Handy–Bessis bounds for the potential −0.75x⁴ + 0.4x² on −2 < x < 2

A particle is held in −2 < x < 2 by hard walls, where ψ = 0. It has H = ½p² + V, with V = −0.75x⁴ + 0.4x² and ħ = m = 1. V has a local minimum of 0 at x = 0; local maxima of 0.0533 at x ≈ ±0.516. Bound the lowest level, E₀.

Bounds, including derived ones, are rounded outwards (lower ones down, upper ones up). Widths and widening factors come from the printed numbers.

The lowest state has no node, so μₜ = ∫xᵗψ dx are the moments of a positive measure. For a test function h, (H − E)h = R with
  R = −0.5h″ + (−0.75x⁴ + 0.4x² − E)h.
At E = E₀, ∫Rψ dx = −σh(−2) − σh(2), where σ = 0.5|ψ′| at x = 2. Taking h = xᵗ for even t gives
  −0.75μₜ₊₄ + 0.4μₜ₊₂ − Eμₜ − 0.5t(t − 1)μₜ₋₂ + 2σ·2ᵗ = 0
With μ₀ = 1, in terms of E, μ₂ and μ₄,
  σ = 0.5E − 0.2μ₂ + 0.375μ₄
  μ₆ = (−20 + 80E − 32μ₂ − 20Eμ₂ + 68μ₄)/15
  μ₈ = (−160 + 5440E − 3976μ₂ − 160Eμ₂ + 4144μ₄ − 300Eμ₄)/225
  μ₁₀ = (−1280 + 337520E − 24000E² − 147008μ₂ + 8320Eμ₂ + 6000E²μ₂ + 181652μ₄ − 22800Eμ₄)/3375
  μ₁₂ = (2509760 + 9948160E − 1824000E² − 4056064μ₂ + 3779360Eμ₂ + 96000E²μ₂ + 5845216μ₄ − 1425600Eμ₄ + 90000E²μ₄)/50625

Their Hankel matrix must be positive, also when weighted by 4 − x². For instance,
  μ₂μ₆ − μ₄² = (−20μ₂ + 80Eμ₂ − 32μ₂² − 20Eμ₂² + 68μ₂μ₄ − 15μ₄²)/15 ≥ 0
  μ₄μ₈ − μ₆² = (−400 + 3200E − 6400E² − 1280μ₂ + 4320Eμ₂ + 3200E²μ₂ + 2560μ₄ − 5440Eμ₄ − 1024μ₂² − 1280Eμ₂² − 400E²μ₂² + 376μ₂μ₄ + 2560Eμ₂μ₄ − 480μ₄² − 300Eμ₄²)/225 ≥ 0
Where that fails, some h has R > 0 and is not negative at a wall, which the integral above forbids at E₀. At E = −0.8,
  h = x⁸ − 100x⁶ + 200x⁴ + 550x² + 750
  h″ = 56x⁶ − 3000x⁴ + 2400x² + 1100
  R = −0.75x¹² + 75.4x¹⁰ − 189.2x⁸ − 440.5x⁶ + 1317.5x⁴ − 460x² + 50
R is positive for −2 < x < 2, with minimum 6.9 at x ≈ ±0.442. As h > 0 too, the local energy E + R/h exceeds E, and E₀ > −0.8 (Barta).
At E = −0.436,
  h = −x¹⁴ + 15x¹² − 64x¹⁰ + 80x⁸ − 243x⁶ + 386x⁴ + 1484x² + 3441
  h″ = −182x¹² + 1980x¹⁰ − 5760x⁸ + 4480x⁶ − 7290x⁴ + 4632x² + 2968
  R = 0.75x¹⁸ − 11.65x¹⁶ + 53.564x¹⁴ + 11.94x¹² − 803.654x¹⁰ + 2528.18x⁸ − 3304.548x⁶ + 1826.146x⁴ − 292.576x² + 16.276
R is positive for −2 < x < 2, with minimum 2.1 at x ≈ ±0.330. Also h > 0, so E₀ > −0.436.
At E = 0,
  h = −x⁸ + 9x⁶ − 17x⁴ − 2x² − 38
  h″ = −56x⁶ + 270x⁴ − 204x² − 4
  R = 0.75x¹² − 7.15x¹⁰ + 16.35x⁸ + 22.7x⁶ − 107.3x⁴ + 86.8x² + 2
R is positive for −2 < x < 2, with minimum 2.0 at x = 0. Here h(2) = 2, and h changes sign at x ≈ ±1.99. Kept only where h < 0, so that hR < 0, the test function is a trial state of energy below E, so E₀ < 0.
At E = −0.4,
  h = −x¹² − 10x¹⁰ + 106x⁸ − 30x⁶ − 180x⁴ − 1254x² − 2980
  h″ = −132x¹⁰ − 900x⁸ + 5936x⁶ − 900x⁴ − 2160x² − 2508
  R = 0.75x¹⁶ + 7.1x¹⁴ − 83.9x¹² + 126.9x¹⁰ + 615.4x⁸ − 2111.5x⁶ + 2111.4x⁴ − 613.6x² + 62
R is positive for −2 < x < 2, with minimum 5.5 at x ≈ ±1.33. Here h(2) = 4, and h changes sign just inside the walls, so E₀ < −0.4.
The table has the best bounds found as more moments are used, each with an exactly checked h. Diagonalization guides the search for E. The interval's width is relative to the first excitation energy, E₁ − E₀ ≈ 0.212.

moments up to | largest parity block | E₀ | width | seconds
x⁴ | 2 | ≥ −10.43 | — | 0.02
x⁶ | 2 | ≥ −5.83 | — | 0.03
x⁸ | 3 | [−1.50, 0.37] | 8.8 | 0.03
x¹⁰ | 3 | [−0.79, 0.31] | 5.2 | 0.03
x¹² | 4 | [−0.70, −0.13] | 2.7 | 0.03
x¹⁴ | 4 | [−0.457, −0.403] | 0.25 | 0.03
x¹⁶ | 5 | [−0.456, −0.410] | 0.22 | 0.04
x²⁰ | 6 | [−0.42766, −0.42721] | 0.0021 | 0.08
x²⁴ | 7 | [−0.427507, −0.427442] | 3.1×10⁻⁴ | 0.08
x²⁸ | 8 | [−0.4274788, −0.4274768] | 9.4×10⁻⁶ | 0.08
x³² | 9 | [−0.427477652, −0.427477639] | 6.1×10⁻⁸ | 0.09

With moments up to x¹⁴: leaving out the matrix weighted by 4 − x² widens the interval to [−0.72, −0.403], by a factor of 5.9.

E₀ is concave in the coefficient of x² in V, with slope ⟨x²⟩. The same method gives E₀ ≥ −0.46945602 at 0.37 and E₀ ≥ −0.38628789 at 0.43. The chords to E₀ ≤ −0.427477639 at 0.4 put ⟨x²⟩ in [1.372, 1.400], and diagonalization gives 1.386.

Let E* be the lowest level for odd states. With test functions x h, and now μₜ = ∫xᵗ x ψ dx and σ = 0.5x |ψ′| at x = 2,
  R = −0.5h″ − x⁻¹h′ + (−0.75x⁴ + 0.4x² − E)h
  −0.75μₜ₊₄ + 0.4μₜ₊₂ − Eμₜ − 0.5t(t + 1)μₜ₋₂ + 2σ·2ᵗ = 0
  σ = 0.5E − 0.2μ₂ + 0.375μ₄
  μ₆ = (−60 + 80E − 32μ₂ − 20Eμ₂ + 68μ₄)/15
  μ₈ = (−480 + 5440E − 5176μ₂ − 160Eμ₂ + 4144μ₄ − 300Eμ₄)/225
At E = −0.27,
  h = x¹⁰ − 55x⁶ + 110x⁴ − 25x² + 836.2
  h′ = 10x⁹ − 330x⁵ + 440x³ − 50x
  h″ = 90x⁸ − 1650x⁴ + 1320x² − 50
  R = −0.75x¹⁴ + 0.4x¹² + 41.52x¹⁰ − 159.5x⁸ + 47.9x⁶ + 547.55x⁴ − 772.27x² + 300.774
R is positive for −2 < x < 2, with minimum 1.3 at x ≈ ±1.63. Also h > 0, so E* > −0.27.
At E = −0.19,
  h = −x¹⁰ + 5x⁸ + 8.2x⁶ − 13x⁴ − 32x² − 444.74
  h′ = −10x⁹ + 40x⁷ + 49.2x⁵ − 52x³ − 64x
  h″ = −90x⁸ + 280x⁶ + 246x⁴ − 156x² − 64
  R = 0.75x¹⁴ − 4.15x¹² − 4.34x¹⁰ + 68.98x⁸ − 159.642x⁶ + 146.085x⁴ − 53.976x² + 11.4994
R is positive for −2 < x < 2, with minimum 0.37 at x ≈ ±1.77. Here h(2) = 0.06, and h changes sign just inside the walls, so E* < −0.19.
Moments up to x³² put E* in [−0.215746749, −0.215746735], and E* − E₀ in [0.211730890, 0.211730917].